Counting the bound states of an exponential well

A particle in three dimensions has H = −∇² + V with V = −4e^(−r) (ħ²/2m = 1). How many levels E₀ < E₁ < … lie below the continuum among s states? Also enclose the highest of them.

Bounds are rounded outwards (lower ones down, upper ones up). Gaps and percentages come from the rounded numbers as printed.

All levels below are those among s states. On u = rψ, with u(0) = 0, H acts as −u″ + Vu. Put z = 1 − e^(−r) ∈ (0, 1), so that z′ = 1 − z and V = 4z − 4. The continuum starts at 0, which is also the min–max value of any level that doesn't exist.

The Hulthén potential V₀ = −4/z has levels eₙ = −(4 + (n + 1)²)²/(2n + 2)² while (n + 1)² < 4, and a continuum from −4. Since
  z(V − V₀ − 4) = 4 − 8z + 4z² = 4(1 − z)² ≥ 0
min–max gives E₁ ≥ −4 + 4 = 0. So there is at most one level among s states.

Take u = (1 + 3z/2)φ with φ = z e^(−r/2), so that u′/φ = 1/z + 3/2 − 15z/4. Averaging over the normalized φ², ⟨zⁿ⁺¹⟩/⟨zⁿ⟩ = (n + 3)/(n + 4), so ⟨1/z²⟩ = 3, ⟨1/z⟩ = 3/2, ⟨z⟩ = 3/4, ⟨z²⟩ = 3/5 and ⟨z³⟩ = 1/2. Then
  norm = ⟨1 + 3z + 9z²/4⟩ = 1 + 9/4 + 27/20 = 23/5
  kinetic = ⟨1/z² + 3/z − 21/4 − 45z/4 + 225z²/16⟩ = 3 + 9/2 − 21/4 − 135/16 + 135/16 = 9/4
  potential = ⟨−4 − 8z + 3z² + 9z³⟩ = −4 − 6 + 9/5 + 9/2 = −37/10
and E₀ ≤ (9/4 − 37/10)/(23/5) = −29/92 < −0.3152. That is below 0, so the count among s states is exactly one.

For real W(r), integrating ‖u′ + Wu‖² by parts gives H = A†A + U, with A = d/dr + W and U = V + W′ − W² (it is enough to treat u that vanish near r = 0). As A†A ≥ 0, E₀ ≥ inf U, and a number lies under U if the difference can be written with no negative term. With W = a/z + b + kz, U = −(a² + a)/z² + (a − 2ab)/z − 2ak − b² + k − 4 + (−2bk − k + 4)z − k²z², and inf U is largest near a = −1.00, b = 0.649 and k = 0.926. For W = −1/z + 27/40 + 9z/10,
  W′ = 1/z² − 1/z + 9/10 − 9z/10 and W² = 1/z² − 27/(20z) − 2151/1600 + 243z/200 + 81z²/100
  U = 7/(20z) − 2809/1600 + 377z/200 − 81z²/100
  z(U + 67/200) = 7/20 − 2273z/1600 + 377z²/200 − 81z³/100 = (z − 13/20)²(724/875 − 81z/100) + (4/875)(z − 3/10)² ≥ 0
so E₀ ≥ −67/200 = −0.335.

So −0.3350 ≤ E₀ ≤ −0.3152, a gap of 6.3% of its binding energy. Numerically (uncertified) E₀ ≈ −0.31668. On the same scale the lower bound misses it by 5.8%, and the upper by 0.47%.